Raising a lower bound a few operators at a time: 6 electrons in 5 orbitals of cis-diazene with its N2–N3 bond stretched to 2.10 Å

cis-diazene (H₂N₂, SMILES [H]/N=N\[H], with its heavy atoms numbered from the left), with its N2–N3 bond stretched from 1.20 to 2.10 Å. Bond lengths in Å: N3–H4 1.04. We keep 6 electrons in 5 atom-centred combinations of RHF/6-31G* orbitals, and freeze the other 10. They are 1 = sp(N3→H4), 2 = s(H4), 3 = sp(N3), 4 = p(N2), 5 = p(N3).

Let a_p and b_p remove an up and a down electron from orbital p, and E_pq = a_p†a_q + b_p†b_q. Then H = Σ h_pq E_pq + ½ Σ (pq|rs) (E_pq E_rs − δ_qr E_ps) is defined by these rounded integrals, with h_pq = h_qp and (pq|rs) = (qp|rs) = (rs|pq). Any others are set to zero. That can drop small repulsion integrals. With that and the rounding, this H is only a model of the active space. Energies are in millihartree.
h11 = −3411, h22 = −2236, h33 = −3302, h44 = −1653, h55 = −3003, h12 = −407, h13 = −225, h23 = −166, h45 = 31
(11|11) = 951, (11|22) = 520, (11|33) = 630, (11|44) = 236, (11|55) = 685, (22|22) = 783, (22|33) = 351, (22|44) = 186, (22|55) = 393, (33|33) = 780, (33|44) = 240, (33|55) = 639, (44|44) = 672, (44|55) = 245, (55|55) = 672
(12|12) = 17, (13|13) = 44, (15|15) = 67, (23|23) = 12, (25|25) = 6, (35|35) = 103, (45|45) = 3
(11|12) = 8, (11|13) = 58, (11|23) = 3, (11|45) = −20, (22|12) = 35, (22|13) = 36, (22|23) = −47, (22|45) = −4, (33|12) = −28, (33|13) = −35, (33|23) = 41, (33|45) = −18, (44|13) = −8, (44|23) = 8, (44|45) = −17, (55|12) = −9, (55|13) = 23, (55|23) = 19, (55|45) = −17
(12|13) = 8, (12|23) = −6, (12|45) = 2, (13|23) = −15, (14|15) = −3, (14|35) = −2, (15|25) = 4, (15|34) = −2, (15|35) = 45, (25|35) = 8, (34|35) = −5

E₀ is the lowest energy of this finite-basis H for N↑ = 3 up and N↓ = 3 down electrons. Write u_p = a_p†a_p and d_p = b_p†b_p for the occupations. ⟨H⟩ is linear in the moments, the expectation values of normal-ordered products, which make up the reduced density matrices (RDMs). As H is real, we can take the state to be real, so that a product and its adjoint have the same moment. We also average every state over exchanging up and down, so that ⟨d1⟩ = ⟨u1⟩ and so on. Minimizing ⟨H⟩ over all values of the moments that meet a chosen set of necessary conditions is a semidefinite program, and gives a lower bound (the variational 2-RDM method, or bootstrap).

The N-representability conditions that we impose are:
- Sum rules: ⟨(N↑ − 3)X⟩ = ⟨(N↓ − 3)X⟩ = 0, where X is 1, a_p†a_q or b_p†b_q.
- Box bounds: a product of occupations has a moment between 0 and 1, and any other moment is within ±0.5.
- ⟨A†A⟩ ≥ 0 for each single operator A that is a product of one or two creators or annihilators.
- The square O†O has ⟨O†O⟩ ≥ 0 for every real combination O of the operators in a chosen basis, so that their moment matrix ⟨A†B⟩ is positive semidefinite. It has a block for each way of changing N↑ and N↓, up to exchanging them: a†a (with b†b and 1), a†b, aa, ba, a†a†, a†b†, a and a†. Complete blocks give the P (pair), Q (hole pair) and G (particle–hole) conditions.

This H is small enough to diagonalize, so we do that first. To make a trial state, we take the main kets of the exact lowest state, and optimize and round their amplitudes. This trial state, which we don't normalize, gives an upper bound. In its kets, pq creates the singlet pair a_p†b_q† + a_q†b_p†, and pp creates a_p†b_p†.
ψ = 100|11 33 45⟩ + 97|12 33 45⟩ + 57|22 33 45⟩ + 22|11 33 44⟩ + 18|11 33 55⟩ + 17|12 33 55⟩ + 16|12 33 44⟩ + 11|22 33 55⟩ + 7|22 33 44⟩ + 6|15 24 33⟩ − 4|11 22 45⟩ − 3|11 23 45⟩ − 3|11 44 55⟩ − 3|13 22 45⟩ − 2|12 44 55⟩ + |11 24 35⟩
Its energy is U ≈ −11086.580, and its correlation energy, counted from the determinant of its most occupied natural orbitals, is 171. The orbitals hold 1.22, 0.78, 2.00, 1.00 and 1.00 electrons. By the gap we mean U minus the lower bound, and by a gain or loss a rise or fall of the lower bound. We also solve with complete blocks beforehand, and use that bound and E₀ to judge our progress and decide when to stop.

We start with the operators that act only within orbitals {1, 2}:
Block a†a: 1, u1, a1†a2, a2†a1, u2, d1, b1†b2, b2†b1, d2
Block a†b: a1†b1, a1†b2, a2†b1, a2†b2
Block aa: a2a1
Block ba: b1a1, b2a1, b1a2, b2a2
Block a†a†: a1†a2†
Block a†b†: a1†b1†, a1†b2†, a2†b1†, a2†b2†
Block a: a1, a2
Block a†: a1†, a2†
The bound is then −13334.

At each step we look for single operators or small groups that would rule out the current minimizer, and shortlist them, mainly by cheap estimates that use ψ. We try each candidate by solving again, and keep the one that raises the bound most per operator. Those that we show or work through are picked afterwards: the winner, and a sample that favours large gains and violations. Choices are made before rounding, and ties or very near ties are broken arbitrarily. Gains, losses and computed bounds follow from the rounded gaps, so a very small gain or loss shows as zero. Moments, matrix entries, weights and other diagnostics are each rounded from unrounded values, so they can disagree in the last digits, or show as zero when small. Numbers are computed in floating point unless they are called proved. Proved bounds are rounded outwards, and the windows between them come from the printed numbers, as do percentages. By the minimizer we mean the optimal moments, taken near their analytic centre if they aren't unique.

The dual solution is a certificate: it writes ⟨H⟩ as the bound plus nonnegative terms, such as weighted squares. A term's slack is its value in ψ, so the slacks add up to the gap and show where the bound, or ψ, falls short. In a tight certificate, an operator's square can therefore have a large weight only if the operator nearly annihilates ψ. A certificate's split into squares isn't unique, so squares that we quote in different places can come from different splits.

Step 1. The gap is 2247. We try 30 candidates, and show 8.
Terms with most slack, taking at most one from each block: 315(0.5 − ⟨d2a2†a3⟩) has 154; 307(0.5 − ⟨d3a1†a3⟩) has 152.
(a) The minimizer has ⟨a1†b1†b3a2⟩ = −0.5 (0.01 in ψ; coefficient 32 in ⟨H⟩, counting every term with this moment), ⟨u1⟩ = 0.53, ⟨u2⟩ = 0.47, ⟨u1d2⟩ = 0.30 and ⟨u1d3⟩ = 0.53. For O = a3†b1 − 0.8 a1†b2,
⟨O†O⟩ = [⟨u1⟩ − ⟨u1d3⟩] + 0.64[⟨u2⟩ − ⟨u1d2⟩] + 1.6⟨a1†b1†b3a2⟩ = 0.00 + 0.11 − 0.80 = −0.69, against 0.078 in ψ.
Adding a3†b1 would constrain ⟨d1a2†a3⟩, ⟨d1a1†a3⟩, ⟨a1†b1†b3a2⟩ and ⟨a1†b2†b3a2⟩, whose box-bound terms have slack 59 + 33 + 16 + 12 = 120. It gains 139.
(b) The minimizer has ⟨d2a1†a3⟩ = 0.5 (−0.01 in ψ; coefficient 144 in ⟨H⟩), ⟨a1†b2†b1a3⟩ = −0.5 (−0.01 in ψ; coefficient 32 in ⟨H⟩), ⟨u1u2⟩ = 0, ⟨u1u3⟩ = 0.53 and ⟨a1†a2⟩ = 0.49. For O = a3†a1 + 0.7 b2†b1 − 0.7 d2,
⟨O†O⟩ = [⟨u1⟩ − ⟨u1u3⟩] + 0.49[⟨u1⟩ − ⟨u1u2⟩] + 0.49⟨u2⟩ + 1.4⟨a1†b2†b1a3⟩ − 1.4⟨d2a1†a3⟩ − 0.98⟨a1†a2⟩ = 0.00 + 0.26 + 0.23 − 0.70 − 0.70 − 0.48 = −1.39, against 0.02 in ψ.
Adding a3†a1 would constrain ⟨d1a1†a3⟩, ⟨u1a2†a3⟩, ⟨a1†a3⟩, ⟨a1†b1†b3a2⟩ and 2 more, whose box-bound terms have slack 33 + 32 + 31 + 16 + 28 = 140. It gains 487.
Gains from other candidates: a1†b3 → 115; a3†b2 → 216; a1†b3† → 116; a1†b3†, a3†b1† and a4†b5† → 171; a3†b1† → 116; a3† → 384.
We keep a3†a1, which moves an electron from sp(N3→H4) to sp(N3). Since a3†a1 puts an electron into the nearly full sp(N3), it nearly annihilates ψ, and its square averages to only 0.0014 there. The new certificate has a3†a1 in the square of a3†a1 + 0.92 u1 + 0.03 b1†b2 − 0.95 + …, with weight 560, and its cross terms with a3†a1 supply all of the coefficient 32 of ⟨a1†b1†b3a2⟩ in ⟨H⟩.

In tables, O combines the new operators, and perhaps some already in the basis, so that its square has a negative average at the minimizer.

Step 2. The gap is 1760. We try 31 candidates, and show 8.
The off-diagonal moments that lower the minimizer's energy most, relative to ψ, are ⟨a2†a3⟩ = 0.42 (0.00 in ψ; coefficient −664 in ⟨H⟩), ⟨a1†a3⟩ = 0.16 (0.01 in ψ; coefficient −900 in ⟨H⟩), ⟨a3†b5†b3a5⟩ = −0.5 (0.00 in ψ; coefficient 206 in ⟨H⟩) and ⟨a3†b3†b5a5⟩ = −0.5 (0.00 in ψ; coefficient 206 in ⟨H⟩).
The minimizer has ⟨a1†a4†a5a2⟩ = −0.5 (0.09 in ψ; coefficient 8 in ⟨H⟩), ⟨u1a4†a5⟩ = 0.5 (0.11 in ψ; coefficient −68 in ⟨H⟩), ⟨u1⟩ = 0.50, ⟨u2⟩ = 0.50, ⟨u4⟩ = 0.5, ⟨u1u2⟩ = 0, ⟨u4u5⟩ = 0.05 and ⟨a1†a2⟩ = 0.49. For O = u1 − a1†a2 − a5†a4,
⟨O†O⟩ = ⟨u1⟩ + [⟨u2⟩ − ⟨u1u2⟩] + [⟨u4⟩ − ⟨u4u5⟩] − 2⟨a1†a2⟩ − 2⟨u1a4†a5⟩ + 2⟨a1†a4†a5a2⟩ = 0.50 + 0.50 + 0.45 − 0.98 − 1.00 − 1.00 = −1.53, against 0.50 in ψ.
Adding a5†a4 would constrain ⟨u1a4†a5⟩, ⟨d1a4†a5⟩, ⟨d2a4†a5⟩, ⟨a4†a5⟩ and 5 more, whose box-bound terms have slack 20 + 15 + 14 + 10 + 23 = 82. It gains 66.
Other candidates:
add | O | ⟨O†O⟩ | in ψ | gain
a3†a2 | a3†a2 − 0.5 b1†b2 − 0.5 d2 | −0.75 | 0.20 | 386
a4†a5 | a4†a5 − 0.8 d1 + 0.7 a3†a1 + 0.7 b1†b2 | −1.7 | 0.47 | 64
b2†b3 | a3†a1 − 0.9 b2†b3 + 0.5 a1†a2 | −0.81 | 0.56 | 344
b3†b2 | b3†b2 − 0.9 a3†a1 | −0.86 | 0.002 | 415
a2†b3†, a3†b3† | a2†b3† + a3†b3† | −1.8 | <0.01 | 180
a2†b3†, a3†b3†, a5†b5† | a2†b3† + a3†b3† + 0.8 a5†b5† | −3.4 | 0.01 | 379
a3† | a3† + 0.8 a2† + 0.6 a1† | −0.78 | 0.072 | 219
We keep b3†b2, which moves an electron from s(H4) to sp(N3). Since b3†b2 puts an electron into the nearly full sp(N3), it nearly annihilates ψ, and its square averages to only 0.0012 there. The new certificate has b3†b2 in the square of b3†b2 + 0.32 d1 + 0.26 b2†b1 − 0.25 + …, with weight 694, and its cross terms with b3†b2 supply −348 of the coefficient −664 of ⟨a2†a3⟩ in ⟨H⟩.

Step 3. The gap is 1345. We try 31 candidates.
Terms with most slack: 206(0.5 + ⟨a3†b5†b3a5⟩) has 103; 206(0.5 + ⟨a3†b3†b5a5⟩) has 103; 180(0.5 + ⟨a1†b3†b5a5⟩) has 90.
As a check, we then solve for each operator not yet in block a†a, with these gains: a1†a3 → 31; a1†a4 → 0; a1†a5 → 0; a2†a3 → 14; a2†a4 → 0; a2†a5 → 0; a3†a2 → 13; u3 → 47; a3†a4 → 0; a3†a5 → 0; a4†a1 → 0; a4†a2 → 0; a4†a3 → 0; u4 → 231; a4†a5 → 62; a5†a1 → 0; a5†a2 → 0; a5†a3 → 0; a5†a4 → 62; u5 → 180; b1†b3 → 42; b1†b4 → 0; b1†b5 → 0; b2†b3 → 31; b2†b4 → 0; b2†b5 → 0; b3†b1 → 45; d3 → 57; b3†b4 → 0; b3†b5 → 0; b4†b1 → 0; b4†b2 → 0; b4†b3 → 0; d4 → 187; b4†b5 → 57; b5†b1 → 0; b5†b2 → 0; b5†b3 → 0; b5†b4 → 58; d5 → 240.
The best of these is also the best of our candidates. We keep d5, which counts the down electrons in p(N3).

Step 4. The gap is 1105. We try 33 candidates, and show 12.
Slack in each block or other part of the certificate, leaving out any that rounds to zero: box bounds 1058, single operators 14, a†a 33.
(a) The minimizer has ⟨d3a2†a3⟩ = −0.5 (0.00 in ψ; coefficient 164 in ⟨H⟩) and ⟨a2†b3†b5a5⟩ = −0.5 (0.00 in ψ; coefficient 32 in ⟨H⟩). For A = a3†b3†, B = a2†b3†, C = a3†b2† and D = a5†b5†,
⟨A†A⟩ = 1 − 2⟨u3⟩ + ⟨u3d3⟩ = 0
⟨A†B⟩ = −⟨a2†a3⟩ + ⟨d3a2†a3⟩ = −0.58, ⟨B†B⟩ = 1 − ⟨u2⟩ − ⟨u3⟩ + ⟨u2d3⟩ = 0.10
⟨A†C⟩ = −⟨a2†a3⟩ + ⟨d3a2†a3⟩ = −0.58, ⟨B†C⟩ = ⟨a2†b3†b2a3⟩ = −0.5, ⟨C†C⟩ = 1 − ⟨u2⟩ − ⟨u3⟩ + ⟨u2d3⟩ = 0.10
⟨A†D⟩ = ⟨a3†b3†b5a5⟩ = −0.5, ⟨B†D⟩ = ⟨a2†b3†b5a5⟩ = −0.5, ⟨C†D⟩ = ⟨a2†b3†b5a5⟩ = −0.5, ⟨D†D⟩ = 1 − 2⟨u5⟩ + ⟨u5d5⟩ = 0
So O = A + 0.9B + 0.9C + 0.9D has ⟨O†O⟩ = −5.3, against 0.01 in ψ.
Adding a2†b3†, a3†b2†, a3†b3† and a5†b5† would constrain ⟨a3†b3†b5a5⟩, ⟨a1†b1†b5a5⟩, ⟨d3a2†a3⟩, ⟨a1†b1†b3a3⟩ and 6 more, whose box-bound terms have slack 103 + 67 + 44 + 43 + 83 = 340. They gain 339.
(b) The minimizer has ⟨a1†b1†b3a3⟩ = −0.5 (−0.01 in ψ; coefficient 88 in ⟨H⟩), ⟨a1†b2†b3a3⟩ = 0.5 (0.01 in ψ; coefficient −60 in ⟨H⟩), ⟨u1d1⟩ = 0.32, ⟨u1d2⟩ = 0.29, ⟨u3d3⟩ = 0.80 and ⟨d1a1†a2⟩ = 0.29. For O = b1a1 − b2a1 + 0.8 b3a3,
⟨O†O⟩ = ⟨u1d1⟩ + ⟨u1d2⟩ + 0.64⟨u3d3⟩ − 2⟨d1a1†a2⟩ + 1.6⟨a1†b1†b3a3⟩ − 1.6⟨a1†b2†b3a3⟩ = 0.32 + 0.29 + 0.51 − 0.58 − 0.80 − 0.80 = −1.06, against 0.61 in ψ.
Adding b3a3 would constrain ⟨a1†b1†b3a3⟩, ⟨a1†b2†b3a3⟩ and ⟨a2†b2†b3a3⟩, whose box-bound terms have slack 43 + 29 + 12 = 84. It gains 61.
Gains from other candidates: a1†a5, a3†a5 and b3†b5 → 88; u3 → 59; a4†a5 → 57; a5†a4 → 60; b3†b1 → 74; a3†b3 → 53; a5†b4 → 6; a5†b5 → 71; a3†b3† → 83; a5†b5† → 78.
We keep a2†b3†, a3†b2†, a3†b3† and a5†b5†.

Step 5. The gap is 766. We try 30 candidates, and show 8.
Terms with most slack: 206(0.5 + ⟨a3†b5†b3a5⟩) has 103; 180(0.5 + ⟨a1†b3†b5a5⟩) has 90.
(a) The minimizer has ⟨a1†b1†b5a4⟩ = 0.5 (0.00 in ψ; coefficient −12 in ⟨H⟩), ⟨u1d1⟩ = 0.28, ⟨u1d2⟩ = 0.29, ⟨u4d5⟩ = 0.5, ⟨d1a1†a2⟩ = 0.27 and ⟨a1†b2†b5a4⟩ = 0. For O = b1a1 − 0.7 b5a4 − 0.5 b2a1,
⟨O†O⟩ = ⟨u1d1⟩ + 0.49⟨u4d5⟩ + 0.25⟨u1d2⟩ − 1.4⟨a1†b1†b5a4⟩ − ⟨d1a1†a2⟩ + 0.7⟨a1†b2†b5a4⟩ = 0.28 + 0.25 + 0.07 − 0.70 − 0.27 + 0.00 = −0.37, against 0.33 in ψ.
Adding b5a4 would constrain ⟨a1†b1†b5a4⟩, whose box-bound term has slack 6. It gains 2.
(b) The minimizer has ⟨a1†a4†a5a2⟩ = −0.5 (0.09 in ψ; coefficient 8 in ⟨H⟩), ⟨u1a4†a5⟩ = 0.5 (0.11 in ψ; coefficient −68 in ⟨H⟩), ⟨u1⟩ = 0.56, ⟨u2⟩ = 0.43, ⟨u4⟩ = 0.5, ⟨u1u2⟩ = 0.02, ⟨u4u5⟩ = 0.25 and ⟨a1†a2⟩ = 0.45. For O = a5†a4 + 0.9 a1†a2 − 0.8 u1,
⟨O†O⟩ = [⟨u4⟩ − ⟨u4u5⟩] + 0.81[⟨u2⟩ − ⟨u1u2⟩] + 0.64⟨u1⟩ + 1.8⟨a1†a4†a5a2⟩ − 1.6⟨u1a4†a5⟩ − 1.44⟨a1†a2⟩ = 0.25 + 0.33 + 0.36 − 0.90 − 0.80 − 0.65 = −1.41, against 0.50 in ψ.
Adding a5†a4 would constrain ⟨u1a4†a5⟩, ⟨d1a4†a5⟩, ⟨d2a4†a5⟩, ⟨d5a4†a5⟩ and 6 more, whose box-bound terms have slack 20 + 15 + 14 + 11 + 33 = 93. It gains 61.
(c) The minimizer has ⟨a1†b4†b1a5⟩ = 0.5 (0.00 in ψ; coefficient −12 in ⟨H⟩). For O = a5†b4 + 0.8 a1†b1,
⟨O†O⟩ = [⟨u4⟩ − ⟨u4d5⟩] + 0.64[⟨u1⟩ − ⟨u1d1⟩] − 1.6⟨a1†b4†b1a5⟩ = 0.00 + 0.18 − 0.80 = −0.62, against 0.20 in ψ.
Adding a5†b4 would constrain ⟨a1†b4†b1a5⟩, whose box-bound term has slack 6. It gains 6. The new minimizer satisfies this square mainly by moving ⟨a1†b4†b1a5⟩ from 0.5 to 0.02.
Gains from other candidates: a1†a5, a3†a5 and b3†b5 → 85; b3†b1 → 71; b5†b4 → 75; a1†b3† → 150; a3†b1† → 150.
We keep a1†b3†, which puts a pair into sp(N3→H4) and sp(N3).

Step 6. The gap is 616. We try 30 candidates, and show 9.
Slack by part: box bounds 572, single operators 9, a†a 28, a†b† 7.
Off the diagonal, the energy is lowered most by ⟨a3†b5†b3a5⟩ = −0.5 (0.00 in ψ; coefficient 206 in ⟨H⟩), ⟨a1†b5†b3a5⟩ = −0.5 (0.00 in ψ; coefficient 180 in ⟨H⟩) and ⟨a1†a3⟩ = 0.10 (0.01 in ψ; coefficient −900 in ⟨H⟩).
add | O | ⟨O†O⟩ | in ψ | gain
a1†a5, a3†a5, b3†b5 | a3†a5 + b3†b5 + 0.9 a1†a5 | −2.2 | 0.15 | 93
a2†a3 | d5 + 0.9 a2†a3 − 0.6 | −0.35 | 0.76 | 23
a4†a5 | a4†a5 + 0.8 b1†b2 + 0.8 d2 − 0.7 | −1.8 | 0.50 | 59
a5†a4 | a5†a4 + 0.7 b1†b2 + 0.7 d2 − 0.6 | −1.7 | 0.52 | 61
b3†b1 | a3†a1 + b3†b1 | −0.63 | 0.003 | 66
b5†b4 | b5†b4 + 0.9 a1†a2 − 0.8 u1 | −1.4 | 0.51 | 75
b5a4 | b1a1 − 0.8 b5a4 | −0.23 | 0.64 | 1
a2†b5†, a3†b5†, a5†b3† | a3†b5† + a5†b3† + 0.9 a2†b5† | −2.6 | 0.26 | 140
a3†b1† | a1†b3† + a3†b1† | −1.0 | <0.01 | 44
We keep b5†b4, which moves an electron from p(N2) to p(N3). The new certificate has b5†b4 in the square of b5†b4 − 0.94 d5 + 0.3 u2 + 0.05 a1†a2 + …, with weight 85, and its cross terms with b5†b4 supply all of the coefficient 8 of ⟨a1†b4†b5a2⟩ in ⟨H⟩.

Step 7. The gap is 541. We try 31 candidates, and show 9.
Terms with most slack: 206(0.5 + ⟨a3†b5†b3a5⟩) has 103; 180(0.5 + ⟨a1†b5†b3a5⟩) has 90; 134(0.5 + ⟨a1†b5†b1a5⟩) has 65.
(a) The minimizer has ⟨a1†b3†b1a3⟩ = −0.5 (0.00 in ψ; coefficient 88 in ⟨H⟩), ⟨u1⟩ = 0.60, ⟨u3⟩ = 0.94 and ⟨u1d3⟩ = 0.55. For O = a1†b3† + a3†b1†,
⟨O†O⟩ = 2[1 − ⟨u1⟩ − ⟨u3⟩ + ⟨u1d3⟩] + 2⟨a1†b3†b1a3⟩ = 0.02 − 1.00 = −0.98, against less than 0.01 in ψ.
Adding a3†b1† would constrain ⟨a1†b3†b1a3⟩, whose box-bound term has slack 44. It gains 44.
(b) The minimizer has ⟨a3†b5†b3a5⟩ = −0.5 (0.00 in ψ; coefficient 206 in ⟨H⟩), ⟨u5⟩ = 0.56 and ⟨u3d5⟩ = 0.50. For O = a3†b5† + a5†b3†,
⟨O†O⟩ = 2[1 − ⟨u3⟩ − ⟨u5⟩ + ⟨u3d5⟩] + 2⟨a3†b5†b3a5⟩ = 0.00 − 1.00 = −1.00, against less than 0.01 in ψ.
Adding a3†b5† and a5†b3† would constrain ⟨a3†b5†b3a5⟩, whose box-bound term has slack 103. They gain 103, though neither helps alone.
(c) The minimizer has ⟨a1†a5†a4a3⟩ = −0.5 (0.00 in ψ; coefficient 8 in ⟨H⟩), ⟨u5a1†a3⟩ = 0.5 (0.00 in ψ; coefficient −88 in ⟨H⟩), ⟨a4†a5⟩ = 0.47 (0.18 in ψ; coefficient 124 in ⟨H⟩), ⟨u4⟩ = 0.5, ⟨u1u3⟩ = 0.55 and ⟨u4u5⟩ = 0.06. For O = b3†b1 + 0.7 b5†b4 − 0.7 d5,
⟨O†O⟩ = [⟨u1⟩ − ⟨u1u3⟩] + 0.49[⟨u4⟩ − ⟨u4u5⟩] + 0.49⟨u5⟩ + 1.4⟨a1†a5†a4a3⟩ − 1.4⟨u5a1†a3⟩ − 0.98⟨a4†a5⟩ = 0.05 + 0.22 + 0.27 − 0.70 − 0.70 − 0.46 = −1.32, against 0.32 in ψ.
Adding b3†b1 would constrain ⟨a1†b3†b1a3⟩, ⟨u5a1†a3⟩, ⟨a1†a5†a4a3⟩ and ⟨u3a1†a2⟩, whose box-bound terms have slack 44 + 28 + 4 + 1 = 77. It gains 74.
Gains from other candidates: u4 → 62; a5†a4 → 9; u5 → 52; a3†b3 → 42; a5†b5 → 68; a1†a5† and a3†a5† → 23.
We keep b3†b1, which moves an electron from sp(N3→H4) to sp(N3). The new certificate has b3†b1 in the square of d2 + 0.66 u2 + 0.51 b3†b1 + 0.28 a3†a1 − 1.37 + …, with weight 306, and its cross terms with b3†b1 supply all of the coefficient 88 of ⟨a1†b3†b1a3⟩ in ⟨H⟩.

Step 8. The gap is 467. We try 32 candidates, and show 11.
(a) The minimizer has ⟨a1†b3†b5a4⟩ = 0.5 (0.00 in ψ; coefficient −8 in ⟨H⟩) and ⟨a3†b3†b5a4⟩ = 0.5 (0.01 in ψ; coefficient −20 in ⟨H⟩). For A = a4†b5†, B = a1†b3† and C = a3†b3†,
⟨A†A⟩ = 1 − ⟨u4⟩ − ⟨u5⟩ + ⟨u4d5⟩ = 0.37
⟨A†B⟩ = ⟨a1†b3†b5a4⟩ = 0.5, ⟨B†B⟩ = 1 − ⟨u1⟩ − ⟨u3⟩ + ⟨u1d3⟩ = 0.01
⟨A†C⟩ = ⟨a3†b3†b5a4⟩ = 0.5, ⟨B†C⟩ = −⟨a1†a3⟩ + ⟨d3a1†a3⟩ = −0.01, ⟨C†C⟩ = 1 − 2⟨u3⟩ + ⟨u3d3⟩ = 0.01
So O = A − 0.9B − 0.9C has ⟨O†O⟩ = −1.4, against 0.46 in ψ.
Adding a4†b5† would constrain ⟨a3†b3†b5a4⟩, ⟨a1†b1†b5a4⟩ and ⟨a1†b3†b5a4⟩, whose box-bound terms have slack 10 + 6 + 4 = 20. It gains 18.
(b) The minimizer has ⟨a3†b5†b3a5⟩ = −0.5 (0.00 in ψ; coefficient 206 in ⟨H⟩), ⟨u5⟩ = 0.63 and ⟨u3u5⟩ = 0.51. For O = a3†a5 + b3†b5,
⟨O†O⟩ = 2[⟨u5⟩ − ⟨u3u5⟩] + 2⟨a3†b5†b3a5⟩ = 0.24 − 1.00 = −0.76, against 0.002 in ψ.
Adding a3†a5 and b3†b5 would constrain ⟨a3†b5†b3a5⟩, whose box-bound term has slack 103. They gain 50, though neither helps alone.
(c) The minimizer has ⟨a2†b5†b2a5⟩ = −0.5 (0.02 in ψ; coefficient 12 in ⟨H⟩), ⟨a1†b5†b1a5⟩ = −0.5 (−0.02 in ψ; coefficient 134 in ⟨H⟩), ⟨u1⟩ = 0.59, ⟨u2⟩ = 0.41, ⟨u1d1⟩ = 0.30, ⟨u2d2⟩ = 0.11, ⟨u5d5⟩ = 0.27 and ⟨a1†b2†b1a2⟩ = 0.29. For O = a5†b5 − 0.9 a1†b1 − 0.9 a2†b2,
⟨O†O⟩ = [⟨u5⟩ − ⟨u5d5⟩] + 0.81[⟨u1⟩ − ⟨u1d1⟩] + 0.81[⟨u2⟩ − ⟨u2d2⟩] + 1.8⟨a1†b5†b1a5⟩ + 1.8⟨a2†b5†b2a5⟩ − 1.62⟨a1†b2†b1a2⟩ = 0.36 + 0.23 + 0.24 − 0.90 − 0.90 − 0.47 = −1.44, against 0.49 in ψ.
Adding a5†b5 would constrain ⟨a1†b5†b1a5⟩, ⟨a1†b5†b2a5⟩ and ⟨a2†b5†b2a5⟩, whose box-bound terms have slack 65 + 8 + 6 = 79. It gains 71.
Gains from other candidates: a3†a2 → 23; u4 → 37; d3 → 6; d4 → 6; a4†b5 → 4; b4a5 → 1; a3†b1† → 3; a3†b5† and a5†b3† → 103.
We keep a5†b5, which flips the spin in p(N3).

Step 9. The gap is 396. We try 30 candidates, and show 13.
Terms with most slack: 206(0.5 + ⟨a3†b5†b3a5⟩) has 103; 180(0.5 + ⟨a1†b5†b3a5⟩) has 90.
(a) The minimizer has ⟨a1†b5†b3a5⟩ = −0.5 (0.00 in ψ; coefficient 180 in ⟨H⟩), ⟨u1⟩ = 0.59, ⟨u5⟩ = 0.62, ⟨u1d3⟩ = 0.48 and ⟨u5d5⟩ = 0.25. For O = a3†b1 − 0.8 a5†b5,
⟨O†O⟩ = [⟨u1⟩ − ⟨u1d3⟩] + 0.64[⟨u5⟩ − ⟨u5d5⟩] + 1.6⟨a1†b5†b3a5⟩ = 0.11 + 0.24 − 0.80 = −0.45, against 0.31 in ψ.
Adding a3†b1 would constrain ⟨a1†b5†b3a5⟩, whose box-bound term has slack 90. It gains 62.
(b) The minimizer has ⟨a3†b5†b3a5⟩ = −0.5 (0.00 in ψ; coefficient 206 in ⟨H⟩), ⟨u3⟩ = 0.88 and ⟨u3d5⟩ = 0.50. For O = a3†b5† + a5†b3†,
⟨O†O⟩ = 2[1 − ⟨u3⟩ − ⟨u5⟩ + ⟨u3d5⟩] + 2⟨a3†b5†b3a5⟩ = 0.00 − 1.00 = −1.00, against less than 0.01 in ψ.
Adding a3†b5† and a5†b3† would constrain ⟨a3†b5†b3a5⟩, whose box-bound term has slack 103. They gain 102, though neither helps alone.
(c) The minimizer has ⟨u3u5⟩ = 0.52. For O = a3†a5 + b3†b5,
⟨O†O⟩ = 2[⟨u5⟩ − ⟨u3u5⟩] + 2⟨a3†b5†b3a5⟩ = 0.20 − 1.00 = −0.80, against 0.002 in ψ.
Adding a3†a5 and b3†b5 would constrain ⟨a3†b5†b3a5⟩, whose box-bound term has slack 103. They gain 52, though neither helps alone.
Gains from other candidates: u3 → 9; a5†a4 → 4; a2†b3 → 3; a3†b1, a3†b3 and a5†b4 → 165; a3†b3 → 59; a4†b5 → 3; b4a5 → 1; a3†b5† and a5†b1† → 86; a4†b5† → 18; a5†b4† → 18.
We keep a3†b1, which moves an electron from sp(N3→H4) to sp(N3) and flips its spin.

Step 10. The gap is 334. We try 31 candidates, and show 13.
Slack by part: box bounds 204, single operators 11, a†a 81, a†b 30, a†b† 8.
(a) The minimizer has ⟨d4a2†a3⟩ = 0.50 (0.00 in ψ; coefficient 32 in ⟨H⟩), ⟨u2⟩ = 0.42, ⟨u4⟩ = 0.5 and ⟨u2u3⟩ = 0.41. For O = b3†b2 − 0.6 u4,
⟨O†O⟩ = [⟨u2⟩ − ⟨u2u3⟩] + 0.36⟨u4⟩ − 1.2⟨d4a2†a3⟩ = 0.01 + 0.18 − 0.60 = −0.41, against 0.18 in ψ.
Adding u4 gains 53.
(b) The minimizer has ⟨a1†b3†b4a5⟩ = 0.5 (0.00 in ψ; coefficient −8 in ⟨H⟩) and ⟨a3†b3†b5a4⟩ = 0.5 (0.01 in ψ; coefficient −20 in ⟨H⟩). For A = a5†b4†, B = a1†b3† and C = a3†b3†,
⟨A†A⟩ = 1 − ⟨u4⟩ − ⟨u5⟩ + ⟨u4d5⟩ = 0.32
⟨A†B⟩ = ⟨a1†b3†b4a5⟩ = 0.5, ⟨B†B⟩ = 1 − ⟨u1⟩ − ⟨u3⟩ + ⟨u1d3⟩ = 0.00
⟨A†C⟩ = ⟨a3†b3†b5a4⟩ = 0.5, ⟨B†C⟩ = −⟨a1†a3⟩ + ⟨d3a1†a3⟩ = 0.00, ⟨C†C⟩ = 1 − 2⟨u3⟩ + ⟨u3d3⟩ = 0.01
So O = A − 0.9B − 0.9C has ⟨O†O⟩ = −1.5, against 0.46 in ψ.
Adding a5†b4† would constrain ⟨a3†b3†b5a4⟩, ⟨a1†b1†b5a4⟩ and ⟨a1†b3†b4a5⟩, whose box-bound terms have slack 10 + 6 + 4 = 20. It gains 18.
(c) The minimizer has ⟨a3†b5†b3a5⟩ = −0.5 (0.00 in ψ; coefficient 206 in ⟨H⟩), ⟨u5d5⟩ = 0.37 (0.02 in ψ), ⟨u3⟩ = 0.82, ⟨u5⟩ = 0.68 and ⟨u3d3⟩ = 0.64. For O = a3†b3 − 0.9 a5†b5,
⟨O†O⟩ = [⟨u3⟩ − ⟨u3d3⟩] + 0.81[⟨u5⟩ − ⟨u5d5⟩] + 1.8⟨a3†b5†b3a5⟩ = 0.18 + 0.25 − 0.90 = −0.47, against 0.39 in ψ.
Adding a3†b3 would constrain ⟨a3†b5†b3a5⟩, whose box-bound term has slack 103. It gains 84.
Gains from other candidates: a2†a3 → 25; a4†a5 → 10; a5†a4 → 4; a1†b3 → 6; a5†b4 → 10; b5a3, b2a5 and b3a5 → 33; b4a5 → 1; a3†b5† and a5†b3† → 103; a4†b5† → 18; a4†b5† and a5†b4† → 25.
We keep a3†b3, which flips the spin in sp(N3).

Step 11. The gap is 249.8. We try 31 candidates, and show 7.
(a) The minimizer has ⟨a1†b5†b3a4⟩ = 0.5 (0.00 in ψ; coefficient −8 in ⟨H⟩), ⟨a1†b4†b1a5⟩ = 0.5 (0.00 in ψ; coefficient −12 in ⟨H⟩), ⟨u1⟩ = 0.58, ⟨u4⟩ = 0.5, ⟨u1d1⟩ = 0.28, ⟨u1d3⟩ = 0.41, ⟨u4d5⟩ = 0.50 and ⟨d1a1†a3⟩ = 0.09. For O = a5†b4 + 0.7 a3†b1 + 0.6 a1†b1,
⟨O†O⟩ = [⟨u4⟩ − ⟨u4d5⟩] + 0.49[⟨u1⟩ − ⟨u1d3⟩] + 0.36[⟨u1⟩ − ⟨u1d1⟩] − 1.4⟨a1†b5†b3a4⟩ − 1.2⟨a1†b4†b1a5⟩ − 0.84⟨d1a1†a3⟩ = 0.00 + 0.08 + 0.11 − 0.70 − 0.60 − 0.08 = −1.19, against 0.11 in ψ.
Adding a5†b4 would constrain ⟨a3†b4†b3a5⟩, ⟨a1†b4†b1a5⟩ and ⟨a1†b5†b3a4⟩, whose box-bound terms have slack 10 + 6 + 4 = 20. It gains 19.3.
(b) The minimizer has ⟨d4a2†a3⟩ = 0.5 (0.00 in ψ; coefficient 32 in ⟨H⟩), ⟨u2⟩ = 0.42 and ⟨u2u3⟩ = 0.40. For O = b3†b2 − 0.6 u4,
⟨O†O⟩ = [⟨u2⟩ − ⟨u2u3⟩] + 0.36⟨u4⟩ − 1.2⟨d4a2†a3⟩ = 0.02 + 0.18 − 0.60 = −0.40, against 0.18 in ψ.
Adding u4 would constrain ⟨d4a2†a3⟩, whose box-bound term has slack 22. It gains 53.4.
Gains from other candidates: u3 → 30.6; a3†b2 → 17.5; b5a2, b5a3 and b3a5 → 20.8; a3†b5†, a5†b2† and a5†b3† → 66.6; a4†b5† → 18.2.
We keep u4, which counts the up electrons in p(N2).

Step 12. The gap is 196.4. We try 29 candidates, and show 12.
Terms with most slack: the square of b5†b4 − 0.81 d5 + 0.41 d1 − 0.33 b1†b2 + … with weight 87 has 57; the square of a3†b3 + 0.83 a3†b1 − 0.56 a5†b5 + 0.49 a1†b1 + … with weight 191 has 28; 32(0.5 + ⟨a2†b5†b3a5⟩) has 16.
(a) The minimizer has ⟨a3†b3†b5a4⟩ = 0.5 (0.01 in ψ; coefficient −20 in ⟨H⟩) and ⟨a1†b3†b4a5⟩ = 0.5 (0.00 in ψ; coefficient −8 in ⟨H⟩). For A = a3†b3†, B = a5†b4† and C = a1†b3†,
⟨A†A⟩ = 1 − 2⟨u3⟩ + ⟨u3d3⟩ = 0.00
⟨A†B⟩ = ⟨a3†b3†b5a4⟩ = 0.5, ⟨B†B⟩ = 1 − ⟨u4⟩ − ⟨u5⟩ + ⟨u4d5⟩ = 0.43
⟨A†C⟩ = −⟨a1†a3⟩ + ⟨d3a1†a3⟩ = −0.01, ⟨B†C⟩ = ⟨a1†b3†b4a5⟩ = 0.5, ⟨C†C⟩ = 1 − ⟨u1⟩ − ⟨u3⟩ + ⟨u1d3⟩ = 0.01
So O = A − B + 0.9C has ⟨O†O⟩ = −1.5, against 0.46 in ψ.
Adding a5†b4† would constrain ⟨a3†b3†b5a4⟩, ⟨a1†b1†b5a4⟩ and ⟨a1†b3†b4a5⟩, whose box-bound terms have slack 10 + 6 + 4 = 20. It gains 19.2.
(b) The minimizer has ⟨a4†b4†b5a5⟩ = −0.5 (0.02 in ψ; coefficient 6 in ⟨H⟩), ⟨d4a4†a5⟩ = 0.42 (0.09 in ψ; coefficient −68 in ⟨H⟩), ⟨a4†a5⟩ = 0.47 (0.18 in ψ; coefficient 124 in ⟨H⟩), ⟨u4⟩ = 0.5, ⟨u5⟩ = 0.57 and ⟨u4u5⟩ = 0.07. For O = a4†a5 + b5†b4 − 0.9 u4,
⟨O†O⟩ = [⟨u5⟩ − ⟨u4u5⟩] + [⟨u4⟩ − ⟨u4u5⟩] + 0.81⟨u4⟩ + 2⟨a4†b4†b5a5⟩ − 1.8⟨a4†a5⟩ − 1.8⟨d4a4†a5⟩ = 0.50 + 0.43 + 0.41 − 1.00 − 0.85 − 0.76 = −1.27, against 1.0 in ψ.
Adding a4†a5 would constrain ⟨a1†a4†a5a3⟩ and ⟨a4†b4†b5a5⟩, whose box-bound terms have slack 4 + 3 = 7. It gains 14.5.
(c) The minimizer has ⟨a1†a4†a5a3⟩ = −0.5 (0.00 in ψ; coefficient 8 in ⟨H⟩), ⟨u1⟩ = 0.61 and ⟨u1u3⟩ = 0.56. For O = b3†b1 + 0.7 b4†b5,
⟨O†O⟩ = [⟨u1⟩ − ⟨u1u3⟩] + 0.49[⟨u5⟩ − ⟨u4u5⟩] + 1.4⟨a1†a4†a5a3⟩ = 0.05 + 0.25 − 0.70 = −0.40, against 0.25 in ψ.
Adding b4†b5 would constrain ⟨a1†a4†a5a3⟩, whose box-bound term has slack 4. It gains 38.7.
Gains from other candidates: b1†b3 → 9.7; d3 → 13.3; a3†b2 → 15.5; a4†b5 → 17.9; a5†b4 → 21.1; b5a4 → 1.2; b4a5 → 1.2; a4†b5† → 19.2; a4†b5† and a5†b4† → 25.7.
We keep b4†b5, which moves an electron from p(N3) to p(N2). The new certificate has b4†b5 in the square of d5 + 0.8 d2 + 0.4 b4†b5 − 1.23 + …, with weight 185.

Step 13. The gap is 157.7. We try 32 candidates, and show 8.
Slack by part: box bounds 75, single operators 7, a†a 33, a†b 36, a†b† 7.
Off the diagonal, the energy is lowered most by ⟨a3†b5†b3a5⟩ = −0.17 (0.00 in ψ; coefficient 206 in ⟨H⟩), ⟨d3a4†a5⟩ = 0.5 (0.18 in ψ; coefficient −72 in ⟨H⟩), ⟨a1†a3⟩ = 0.031 (0.005 in ψ; coefficient −900 in ⟨H⟩) and ⟨a2†b5†b3a5⟩ = −0.5 (0.00 in ψ; coefficient 32 in ⟨H⟩).
add | O | ⟨O†O⟩ | in ψ | gain
d3 | a1†a2 − 0.9 d3 + 0.8 u2 + 0.6 u4 − 0.5 d5 | −0.074 | 0.034 | 34.4
a3†b2 | a3†b2 − 0.7 a5†b5 | −0.50 | 0.24 | 15.5
a4†b5 | a4†b5 + 0.7 a3†b1 + 0.7 a3†b3 | −1.2 | 0.02 | 17.4
a5†b4 | a5†b4 + 0.7 a3†b1 + 0.7 a3†b3 | −1.3 | 0.02 | 20.3
a3†b1†, a4†b5†, a5†b4† | a3†b1† − 0.8 a4†b5† − 0.8 a5†b4† | −1.7 | 1.2 | 34.0
a3†b5†, a5†b2† | a3†b5† + 0.8 a5†b2† | −0.65 | 0.20 | 15.8
a4†b5† | a4†b5† − 0.9 a1†b3† − 0.9 a3†b3† | −1.4 | 0.46 | 18.8
a5†b4† | a5†b4† − 0.9 a1†b3† − 0.9 a3†b3† | −1.4 | 0.46 | 18.8
We keep d3, which counts the down electrons in sp(N3). To see why d3 and the constant go together, note that d3|12 33 45⟩ = |12 33 45⟩. So this ket of ψ is annihilated by d3 − 1. Its square averages to 0.001 in ψ, against 1.0 for d3 alone. The new certificate has d3 in the square of d1 + 0.83 d3 + 0.8 d5 − 1.43 + …, with weight 547.

Step 14. The gap is 123.3. We try 31 candidates, and show 9.
add | O | ⟨O†O⟩ | in ψ | gain
a3†a5, b3†b4 | a3†a5 − b3†b4 | −0.89 | 0.002 | 8.8
a3†b2 | a3†b2 − 0.7 a5†b5 | −0.46 | 0.24 | 14.6
a4†b5 | a4†b5 + 0.7 a3†b1 + 0.7 a3†b3 | −1.3 | 0.02 | 19.3
a5†b4 | a3†b1 + a5†b4 | −0.93 | 0.018 | 20.4
b4a5 | b1a1 − 0.7 b4a5 − 0.6 b2a1 | −0.40 | 0.30 | 1.2
b5a5 | b2a2 + 0.8 b5a5 − 0.6 b2a1 | −0.16 | 0.013 | 3.4
a3†b4†, a5†b3† | a5†b3† − 0.9 a3†b4† | −0.86 | 0.001 | 9.9
a3†b5†, a4†b3† | a3†b5† − 0.9 a4†b3† | −0.86 | 0.001 | 9.9
a5†b4† | a3†b3† − a5†b4† + 0.9 a1†b3† | −1.5 | 0.46 | 19.2
We keep a5†b4, which moves an electron from p(N2) to p(N3) and flips its spin. Note that a5†b4|12 33 44⟩ = a5†b5|12 33 45⟩. These kets have amplitudes 16 and 97 in ψ, so they cancel in a5†b4 − 0.16 a5†b5. Its square averages to 0.0013 in ψ, against 0.017 for a5†b4 alone. The new certificate has a5†b4 in the square of a5†b4 + 0.58 a3†b3 + 0.35 a1†b1 − 0.12 a5†b5 + …, with weight 17, and its cross terms with a5†b4 supply all of the coefficient −20 of ⟨a3†b4†b3a5⟩ in ⟨H⟩.

Step 15. The gap is 102.9. We try 30 candidates, and show 10.
Terms with most slack: the square of a3†b3 + 0.85 a3†b1 + 0.55 a1†b1 − 0.5 a5†b5 + … with weight 206 has 24; 32(0.5 + ⟨a2†b5†b3a5⟩) has 16; 20(0.5 − ⟨a3†b3†b5a4⟩) has 10.
Off the diagonal, the energy is lowered most by ⟨a3†b5†b3a5⟩ = −0.13 (0.00 in ψ; coefficient 206 in ⟨H⟩), ⟨a2†b5†b3a5⟩ = −0.5 (0.00 in ψ; coefficient 32 in ⟨H⟩) and ⟨a2†a3⟩ = 0.021 (−0.002 in ψ; coefficient −664 in ⟨H⟩).
add | O | ⟨O†O⟩ | in ψ | gain
a5†a3, b3†b4 | b3†b4 − 0.7 a5†a3 | −0.42 | 0.23 | 6.6
u5 | u5 + 0.8 u4 − 0.4 b4†b5 − 0.4 b5†b4 − 0.8 | −0.063 | 0.15 | 0.5
a1†b3 | a5†b4 + 0.7 a1†b3 | −0.48 | 0.21 | 7.5
a2†b3 | a3†b3 − a5†b5 + 0.7 a2†b3 | −0.23 | 0.79 | 16.0
a4†b5 | a3†b1 + a4†b5 | −0.91 | 0.017 | 9.4
b5a4 | b1a1 − 0.7 b5a4 − 0.6 b2a1 | −0.40 | 0.30 | 1.2
b5a5 | b2a2 + 0.8 b5a5 − 0.6 b2a1 | −0.18 | 0.013 | 3.5
a4†b5† | a3†b3† − a4†b5† + 0.9 a1†b3† | −1.5 | 0.46 | 19.1
a4†b5†, a5†b4† | a3†b3† − 0.7 a4†b5† − 0.7 a5†b4† | −1.5 | 0.92 | 24.4
a5†b4† | a3†b3† − a5†b4† + 0.9 a1†b3† | −1.5 | 0.46 | 19.1
We keep a4†b5†, which puts a pair into p(N2) and p(N3).

Steps 16 to 26, showing only what we keep:
step | gap | add | O | ⟨O†O⟩ | in ψ | gain
16 | 83.8 | a2†b3 | a3†b3 − a5†b5 + 0.7 a2†b3 | −0.22 | 0.79 | 15.5
17 | 68.3 | a1†b3 | a5†b4 + 0.7 a1†b3 | −0.48 | 0.21 | 16.3
18 | 52.0 | a4†b5 | a4†b5 − a5†b4 | −0.93 | 0.065 | 6.7
19 | 45.3 | a5†b4† | a1†b3† − 0.7 a5†b4† | −0.47 | 0.24 | 6.4
20 | 38.9 | a3†b5†, a5†b3† | a3†b5† + a5†b3† | −0.19 | 0.002 | 11.2
21 | 27.73 | a1†b5†, a2†b5† | a3†b5† + 0.8 a1†b5† + 0.5 a2†b5† | −0.081 | 0.0063 | 9.97
22 | 17.76 | b5a5 | b5a5 + 0.9 b2a2 − 0.6 b2a1 | −0.26 | 0.019 | 4.76
23 | 13.00 | b1†b3 | a1†a2 + 0.8 u2 − 0.6 u1 − 0.48 a2†a1 − 0.32 d1 + 0.15 b1†b3 | −0.0028 | 0.0048 | 2.31
24 | 10.69 | a5†b1† | a1†b5† + a3†b5† + 0.6 a2†b5† + 0.4 a5†b1† | −0.020 | 0.030 | 1.50
25 | 9.19 | a5†a4 | u4 − d5 + 0.2 a5†a4 − 0.2 b4†b5 + 0.2 b5†b4 | −0.011 | 0.026 | 1.32
26 | 7.87 | b5a4 | b2a2 − 0.7 b2a1 − 0.5 b5a4 | −0.16 | 0.13 | 0.72

With 31 operators added, the bound is −11093.73 and the gap is 7.15. We stop here to keep the program small.

If a square averages to −v at the minimizer, forcing it up to zero should raise the bound by about kv²/2, where k is its stiffness. A new operator often gains more than that, since it allows other squares too. One extra solve gives the stiffness of every square: 1/k = gᵀ(∇²Φ)⁻¹g, where g is the gradient of that average with respect to the independent moments, and Φ = −μ Σ log det is the interior-point solver's barrier, summed over the blocks and scalar inequalities, at the central path's point with μ = gap/200. These estimates can be a poor guide, so we leave them out at steps where box bounds account for much of the gap, and out of a step's table, or its set of worked examples, if that has an estimate far above the gap.

To judge what completing one block would gain, we can add up kv²/2 over the negative eigenvectors that it would have at the last minimizer:
block | lowest eigenvalue | Σ kv²/2 | gain
a†a | −0.030 | 0.05 | 2.80
a†b | −0.034 | 0.01 | 1.15
aa | −0.0011 | 0.06 | 0.11
ba | −0.0078 | 0.04 | 0.62
a†a† | −0.012 | 0.03 | 1.06
a†b† | −0.025 | <0.01 | 1.33
Completing every block, which gives all of P, Q and G, would leave a gap of 3.18. Adding the T1 and T2 conditions as well, ⟨O†O + OO†⟩ ≥ 0 for every cubic O, would leave 0.380.

To see which of the first 18 choices still matter, we take each out of the final basis in turn:
operators | gain when added | loss if removed now
a3†a1 | 487 | 0.47
b3†b2 | 415 | 7.63
d5 | 240 | 41.9
a2†b3†, a3†b2†, a3†b3†, a5†b5† | 339 | 267.4
a1†b3† | 150 | 99.8
b5†b4 | 75 | 1.46
b3†b1 | 74 | 0.74
a5†b5 | 71 | 23.5
a3†b1 | 62 | 1.64
a3†b3 | 84 | 10.35
u4 | 53.4 | 37.8
b4†b5 | 38.7 | 25.4
d3 | 34.4 | 11.88
a5†b4 | 20.4 | 4.21
a4†b5† | 19.1 | 3.98
a2†b3 | 15.5 | 0.35
a1†b3 | 16.3 | 0.34
a4†b5 | 6.7 | 5.80

Call an orbital full if it holds over 1.5 electrons in ψ, empty if under 0.5, and otherwise half-full. This is what the bound loses when a whole class of operators is taken out of the basis, leaving aside the constant and any linear operators:
takes electrons from | puts them into | operators | loss
half-full | half-full | 20 | 557
half-full | full | 4 | 35.9
full | half-full | 3 | 4.72
full | full | 2 | 23.0
half-full, half-full | – | 7 | 6.33
– | half-full, half-full | 11 | 293
– | full, half-full | 5 | 161.1
– | full, full | 1 | 134.6

The sum-of-squares certificate for the conditions that we chose, rounded to rational numbers and verified in exact arithmetic, proves E₀ ≥ −11093.73. These are some of its main squares:
weight | operator | slack
687 | d1 + 0.72 d2 + 0.57 d5 − 1.64 + … | 0.5
682 | u2 + 0.62 a1†a2 − 0.29 a2†a1 − 0.73 + … | 1.0
442 | a1†b1 − 0.66 a1†b2 + 0.56 a2†b1 + 0.35 a3†b1 + … | 1.1
332 | a1†b3† + 0.68 a1†b1† + 0.34 a1†b2† + 0.22 a5†b5† + … | 0.7
168 | d2 + 0.8 b3†b2 + 0.52 b1†b2 − 0.82 + … | 0.4
82 | d5 − 0.99 u4 − 0.82 u1 + 0.58 d3 + … | 0.3
The operator a1†b1 + 0.8 a2†b1 puts an electron into the bonding combination of sp(N3→H4) and s(H4), φ1 + 0.8φ2 (where φ_p is orbital p), which already holds 0.99 up electrons. So its square averages to only 0.0085 in ψ, against 0.29 for a1†b1 alone.

With the trial state, we have proved −11093.73 ≤ E₀ ≤ −11086.57, a window of 7.16, or 4.2% of ψ's correlation energy. Our earlier diagonalization gave E₀ ≈ −11086.94, so the lower bound is off by 6.79 and the upper by 0.37.